Casimir inequalities for the spin-(3/2, 3/2, ½, ½) Heisenberg polyacene strip

Each cell n ∈ ℤ has spins aₙ, bₙ, cₙ and dₙ of lengths 3/2, 3/2, ½ and ½ (ħ = 1), and

H = Σₙ [2 (aₙ·cₙ + bₙ·dₙ + cₙ·aₙ₊₁ + dₙ·bₙ₊₁) + aₙ·bₙ].

Bound the ground-state energy per cell, e, in exact rationals by adding angular momenta.

Bounds and percentage ranges are rounded outwards (lower ends down, upper ends up), but a fraction's decimal after ≈ is rounded to the nearest. The gap and percentages come from the printed bounds.

Averaged over n, let x = ⟨aₙ·cₙ + bₙ·dₙ + cₙ·aₙ₊₁ + dₙ·bₙ₊₁⟩/4 and y = ⟨aₙ·bₙ⟩, so that e = 8x + y. A block here is two groups of spins, with one coupling inside each and one between them. The pairs in a group of total length A add up to [A(A + 1) − Σs(s + 1)]/2, and groups of lengths A ≥ B have a scalar product in [−B(A + 1), AB]. A block's lowest level, averaged over its images under the lattice's symmetries, is a linear inequality on the means, and a linear program combines these.

Single bonds give x ≥ −5/4 and y ≥ −15/4, so e ≥ −10 − 15/4 = −55/4 = −13.75.

Blocks of three spins:
- c₁·(a₁ + a₂) ≥ −½×(3 + 1), so x ≥ −1 (the last optimum had −5/4).
- a₁·(b₁ + c₁) ≥ −3/2×(2 + 1), so x + y ≥ −9/2 (was −5).
Then e = 7x + (x + y) ≥ −7 − 9/2 = −23/2 = −11.5. An optimal point is x = −1, y = −7/2.

Blocks of four spins:
- a₂·(c₁ + b₂ + c₂) ≥ −3/2×(5/2 + 1), so 2x + y ≥ −21/4 (was −11/2).
Then e = 6x + (2x + y) ≥ −6 − 21/4 = −45/4 = −11.25. An optimal point is x = −1, y = −13/4. Such blocks of five or six gain nothing in x and y alone.

All two-group blocks of up to six among seven consecutive spins (ordered a₁, b₁, c₁, d₁, a₂, …), with 10 unknowns, stay at −45/4.

From above, take products of blocks in which two groups at full length are coupled to their least total spin. The projection theorem gives the moments, and a bond between blocks has their product. Periods of 1 and 2 cells were searched.
- Single spins, repeated every cell: point a₁, d₁ up and b₁, c₁ down. Then x = −3/4 and y = −9/4, so e ≤ −33/4 = −8.25.
- Pairs: nothing lower was found.
- Up to five spins, repeated every two cells: couple a₁ + a₂ (spin 3) with c₁ to total spin 5/2, pointing up, so that, for example, ⟨a₁·c₁⟩ = −1, ⟨aᶻ₁⟩ = 10/7 and ⟨cᶻ₁⟩ = −5/14; likewise b₁ + b₂ with d₁, pointing down; point d₂ up and c₂ down. Then x = (−4×1 − 4×5/7)/8 = −6/7 and y = −100/49, so e ≤ −436/49 ≈ −8.8980.

Numerically, weighted clusters of 9 spins certify e ≥ −10.824 (0.2 s for the best cluster tried), and a matrix-product state of bond dimension 32 certifies e ≤ −10.489 (0.9 s). The gap between the rational bounds −45/4 and −436/49 is 2.35, about 22% of |e| ≈ 10.489. By the numerical bounds, the rational lower bound's own error is 18 to 33% of that gap.

The matrix-product state has x = −0.9476 and y = −2.9089 (uncertified). Its excess over −45/4, which includes its own error, is the sum of each inequality's slack times its multiplier:

inequality | slack | multiplier | product
x ≥ −1 | 0.0524 | 6 | 0.3144
2x + y ≥ −21/4 | 0.4459 | 1 | 0.4459

These products, from the rounded means, add up to 0.7603.

With coupling J on the y bonds, e = 8x + Jy. The inequalities above give:

J | optimal x, y | e ≥
0 to 4 | −1, −13/4 | −8 − (13/4)J
4 to 8 | −3/4, −15/4 | −6 − (15/4)J